How low can the energy of CHCl₃ go?

58 nonrelativistic electrons move in the continuum among 5 fixed point nuclei: three of charge 17, one of charge 6 and one of charge 1. All Coulomb terms are included. E is the infimum of the ground-state energy, in hartrees, over all positions of the nuclei at which balls around them don't overlap, of radius 1.4 bohr for Cl, 1 bohr for C and 0.6 bohr for H. Bound it by hand.

Final and intermediate bounds are rounded outwards (lower ones down, upper ones up) unless marked ≈, with the constant K rounded down. Gaps come from the printed bounds.

1. The united atom. Drop every repulsion, and give a nucleus of charge Z the share Z/58 of the kinetic energy. The Hamiltonian becomes an average of bare atoms of charge 58, whose shells fill as 2, 8, 18, 30:
E ≥ −1682·(2 + 8/4 + 18/9 + 30/16) = −52983/4 ≥ −13246.

2. The nearest nucleus. The potential is linear in each nuclear charge, so at worst each is 0 or 17. By Baxter's inequality the whole potential energy is at least −Σ 35/dᵢ, where dᵢ is electron i's distance from the nearest nucleus. The kinetic energy at density ρ is at least K∫ρ^(5/3) (Lieb–Thirring), with K = 2.23 (Frank, Hundertmark, Jex and Nam), and Kρ^(5/3) − Wρ ≥ −cW₊^(5/2) with c = 0.4(0.6/K)^(3/2). Here c ≤ 0.0559. For W = 35/d − 35/0.3, ∫W₊^(5/2) ≤ 5·(5π²/4)·35^(5/2)·√0.3 ≤ 244900, so
E ≥ −0.0559·244900 − 58·35/0.3 ≥ −20457.

3. Neutral balls. By Lieb and Oxford, Σ 1/rᵢⱼ averages at least the Hartree energy D less 1.68∫ρ^(4/3). Since 1.68ρ^(4/3) ≤ 0.2ρ^(5/3) + 0.84²ρ/0.2, that costs 0.84²·58/0.2 ≤ 204.7 and leaves K = 2.03, with c ≤ 0.0643. Replace D by its tangent at a set of spherical clouds, each of which screens one nucleus to W = Z(1 − r/R)²/r within a radius R that fits in its ball. By Newton's theorem the clouds' mutual energy cancels the nuclear repulsion. Each cloud's own energy is 2Z²/(3R), and ∫W^(5/2) = (2048π/693)Z^(5/2)√R.
Cl, with R = 0.66: 2·17²/(3·0.66) + 0.0643·(2048π/693)·17^(5/2)·√0.66 ≤ 869.9
C, with R = 0.94: 2·6²/(3·0.94) + 0.0643·(2048π/693)·6^(5/2)·√0.94 ≤ 76.58
H, with R = 0.6: 2·1²/(3·0.6) + 0.0643·(2048π/693)·1^(5/2)·√0.6 ≤ 1.574
So E ≥ −3·869.9 − 76.58 − 1.574 − 204.7 ≥ −2893.

4. Separate atoms as the trial state. For this bound, take the fillings 1s² 2p⁶ 2s² 3d⁷ and 1s² 2p⁴, which needn't be the atom's own. Average over determinants and drop exchange. By Newton's theorem each pair repels by at most ⟨1/r⟩ of its later member, so each subshell sees a point charge Z* and can be hydrogenic. Within a nodeless one there is a further factor 1 − C(4n, 2n)/16ⁿ, at most 5/8 for 1s, 0.73 for 2p and 0.78 for 3d. Some combination of hydrogenic 1s and 2s is orthogonal to the 1s already chosen, and serves as 2s with energy at most −Z*²/8.
Cl 1s²: Z* = 17 − 5/16 = 16.6875, energy −2·16.6875²/2 ≤ −278.4
Cl 2p⁶: Z* = 17 − 2 − 2.5·0.73 = 13.175, energy −6·13.175²/8 ≤ −130.1
Cl 2s²: Z* = 17 − 8 − 0.5 = 8.5, energy −2·8.5²/8 ≤ −18.0
Cl 3d⁷: Z* = 17 − 10 − 3·0.78 = 4.66, energy −7·4.66²/18 ≤ −8.4
C 1s²: Z* = 6 − 5/16 = 5.6875, energy −2·5.6875²/2 ≤ −32.34
C 2p⁴: Z* = 6 − 2 − 1.5·0.73 = 2.905, energy −4·2.905²/8 ≤ −4.21
A hydrogen atom has −1/2.
Adding the atoms, E ≤ −3·434.9 − 36.55 − 1/2 = −5367/4 ≤ −1341.

Result: −2893 ≤ E ≤ −1341. Relative to the trial state's total binding, 1341, the gaps are 888% (united atom), 1426% (Baxter and Lieb–Thirring) and 116% (neutral balls). Step 1 isn't extensive: for 2 copies of CHCl₃ the united atom gives −6728·(2 + 8/4 + 18/9 + 32/16 + 50/25 + 6/36) ≈ −68400, below step 2's −40914.